Closed-form bounds for a C₂₂H₁₆ hydrocarbon with four hexagons in the Hubbard model

The molecule is C₂₂H₁₆, with the SMILES C=Cc1c2ccccc2cc2c1ccc1cccc(C=C)c12. Its 22 carbons, numbered in that order, have one π orbital each, and the 25 bonds are 1–2–…–21, 3–12, 4–9, 11–22, 15–22 and 19–22. The Hamiltonian is H = −t Σ hᵢⱼ + U Σ nᵢ↑nᵢ↓, where hᵢⱼ = Σσ (c†ᵢσ cⱼσ + h.c.) hops along a bond. Here t = 1 and U = 4, so energies are in units of t.

We bracket E₀, the lowest energy of this finite lattice model with 22 π electrons, from the bond graph and its spectrum. Working figures are rounded, while bounds come from interval arithmetic.

Bounds are rounded outwards (lower ones down, upper ones up), and working figures to the nearest. Gaps and percentages come from the printed bounds.

The graph is bipartite, with the 11 atoms 1, 3, 5, 7, 9, 11, 13, 15, 17, 19 and 21 on one sublattice and 11 on the other, so by Lieb's theorem the ground state has spin 0. Its adjacency matrix A has no zero eigenvalues, and the eigenvalues are ±x, where y = x² solves y¹¹ − 25y¹⁰ + 264y⁹ − … − 49 = 0. So x = 2.54020, 2.24301, 1.85278, 1.60005, 1.55634, 1.28547, 1 (three times), 0.55720 and 0.37176. Dropping the repulsion gives E₀ ≥ −2Σx ≥ −30.014.

At half filling the repulsion equals 2Σ(nᵢ − 1)². Give each atom all of its repulsion and half of each hop. Its d neighbours act as one orbital with hopping √d/2, so that star's lowest energy is 1 − √(1 + d). With two of degree 1, 12 of degree 2 and eight of degree 3, E₀ ≥ −2×0.4143 − 12×0.7321 − 8×1.0000 = −17.6138.

Langer and Mattis's bound splits H − 22 by spin, into two copies of Tσ + Σsᵢ(nᵢσ − ½), where Tσ is one spin's hopping and sᵢ = 2nᵢ,−σ − 1 = ±1 is conserved. With s the diagonal matrix of those signs, each is at least −½tr√(A² + 1 − (As + sA)). Changing sign on one sublattice reverses only the last term, so by concavity it can be dropped:
E₀ ≥ 22 − tr√(A² + 1) ≈ 22 − 2(2.7299 + 2.4558 + 2.1054 + 1.8868 + 1.8499 + 1.6286 + 3×1.4142 + 1.1448 + 1.0669) = −16.2214, and the certified bound is E₀ ≥ −16.222.

For upper bounds, let the two spins fill the negative levels of −A with opposite staggered potentials ±Δ. At Δ = 1.5, with ω = √(x² + Δ²), each eigenvalue ±x contributes −x²/ω to the hopping energy and Δ/ω to the total staggered moment.

x | eigenvalues | ω | x²/ω | Δ/ω
2.54020 | 2 | 2.950 | 2.187 | 0.508
2.24301 | 2 | 2.698 | 1.865 | 0.556
1.85278 | 2 | 2.384 | 1.440 | 0.629
1.60005 | 2 | 2.193 | 1.167 | 0.684
1.55634 | 2 | 2.162 | 1.120 | 0.694
1.28547 | 2 | 1.975 | 0.837 | 0.759
1.00000 | 6 | 1.803 | 0.555 | 0.832
0.55720 | 2 | 1.600 | 0.194 | 0.938
0.37176 | 2 | 1.545 | 0.089 | 0.971

The hopping energy is −21.128, and the moment per atom is m = 0.7486. Each atom's double occupancy is (1 − mᵢ²)/4, and uneven moments only lower the total, so this spin-density wave's repulsion is at most 22(1 − m²) ≈ 9.671, and E₀ ≤ −11.457. A self-consistent unrestricted determinant reaches −11.515, with |n↑ − n↓| = 0.87 (1, 21), 0.77 (2, 8, 10, 14, 16, 18, 20), 0.76 (5, 6, 7, 13, 17), 0.69 (3), 0.68 (4, 12, 19, 22) and 0.67 (9, 11, 15) on the atoms in brackets.

A product of singlets puts the six-electron ground state on the hexagons {3, 4, 9, 10, 11, 12} and {15, 16, 17, 18, 19, 22} (at most −3.6687 each) and the two-electron one on 1–2, 5–6, 7–8, 13–14 and 20–21 (2 − √8 = −0.8284 each). The other eight bonds average to zero, so E₀ ≤ −11.479.

With the unrestricted determinant, −16.222 ≤ E₀ ≤ −11.515, a gap of 41% of that state's binding energy from separate atoms. Redoing the closed-form constructions at other U, with Δ retuned (to 0, the free determinant, for U ≤ 2), gives:

U | E₀ ≥ | ≤ spin-density wave | ≤ product of singlets | gap to the best of these
0.5 | −27.433 | −27.263 | −23.378 | 0.62%
1 | −25.171 | −24.513 | −21.009 | 2.7%
2 | −21.445 | −19.013 | −16.999 | 13%
8 | −10.513 | −6.100 | −6.456 | 63%
16 | −5.920 | −3.105 | −3.351 | 77%